Frustrating spins 1/2 on a polyhedron of 12 triangles and 3 quadrilaterals

All 11 sites have spin s = 1/2. H = Σ J Sᵢ·Sⱼ over 24 bonds:
J = 3 on 1–11, 2–11, 6–11, 7–11, 9–11, 10–11
J = −1 on 1–2, 1–6, 2–4, 3–4, 3–8, 4–5, 4–6, 5–8, 7–8, 7–10, 8–9, 9–10
J = x on 2–3, 2–9, 3–9, 5–6, 5–7, 6–7
As x rises from 0, bound the first point x* at which the ground state's total spin changes.

Bounds are rounded outwards (lower ones down, upper ones up), and the intercepts and slopes of the states' lines are rounded up. Percentages come from the printed bounds.

Write H = A + xB. For x ≤ 0, Lieb–Mattis applies to the sublattices {1…10} and {11}, of spins 10×1/2 = 5 and 1/2, so S = 9/2. Let E be the lowest energy with S = 9/2, and F that of the other 5 sectors. Certified diagonalization (<0.1 s) gives, at x = 0:
S | multiplets | energy ≥ | slope ⟨B⟩ ≤
1/2 | 132 | −7.079 | −0.924
3/2 | 165 | −7.289 | −0.676
5/2 | 110 | −7.763 | −0.371
7/2 | 44 | −8.351 | 0.362
9/2 | 10 | −8.958 | 1.457
11/2 | 1 | 1.499 | 1.501

Split B into solvable pieces, with S(…) summing spins:
  0.5 S(2,3,9)² ≥ 0.5×(1/2)×(3/2) = 0.375; likewise S(5,6,7)²
Subtract the squares' s(s+1) terms, 3×0.75 = 2.25. So B ≥ 2×0.375 − 2.25 = −1.5. By Weyl, F ≥ −8.351 − 1.5x while E's state at x = 0 gives E ≤ −8.957 + 1.457x, so x* ≥ 0.606/2.957 ≥ 0.204.

E and F are concave, so they lie above their chords and below their states' lines ⟨A⟩ + x⟨B⟩. The spin holds while one of E's lines is under F's chords, and has changed once one of F's lines is under E's chords. A coarse scan first finds the spin changed at x = 1, so start there.
x = 1: E ≥ −7.508 with line −8.95 + 1.443x, and F ≥ −8.516 (S = 5/2) with line −7.452 − 1.063x.
  −8.957 + 1.457x minus F's chord is −0.606 at 0 and 1.016 at 1, so x* ≥ 1×0.606/1.622 ≥ 0.37.
  S = 7/2's line from x = 0, −8.35 + 0.362x, minus E's chord is 0.608 at 0 and −0.48 at 1, so x* ≤ 1×0.608/1.088 ≤ 0.56.
x = 0.5: E ≥ −8.232 with line −8.956 + 1.451x, and F ≥ −8.217 (S = 7/2) with line −8.311 + 0.19x.
  [0, 0.5] is safe: at worst, at 0.5, −8.230 < −8.217.
  −8.956 + 1.451x minus F's chord is −0.0135 at 0.5 and 1.011 at 1, so x* ≥ 0.5 + 0.5×0.0135/1.0245 ≥ 0.5065.
  −8.311 + 0.19x minus E's chord is 0.016 at 0.5 and −0.613 at 1, so x* ≤ 0.5 + 0.5×0.016/0.629 ≤ 0.5128.
x = 0.515: E ≥ −8.2094 with line −8.9562 + 1.4502x, and F ≥ −8.2138 (S = 7/2) with line −8.3091 + 0.1853x.
  −8.9562 + 1.4502x minus F's chord is −0.0141 at 0.5 and 0.004453 at 0.515, so x* ≥ 0.5 + 0.015×0.0141/0.018553 ≥ 0.5113.
  −8.3091 + 0.1853x minus E's chord is 0.01555 at 0.5 and −0.0042705 at 0.515, so x* ≤ 0.5 + 0.015×0.01555/0.0198205 ≤ 0.5118.

So 0.5113 ≤ x* ≤ 0.5118. The width is 0.098% of the lower end, and Weyl's bound reached 40% of that end. To first order in x, S = 7/2 would cross at (−8.351 + 8.958)/(1.457 − 0.362) ≈ 0.554. Classical spins start to cant near 0.500. Further diagonalization finds a ground state with S = 7/2 at x = 0.513; S = 5/2 at x = 1, 1.5, 2, 3, 5 and 10.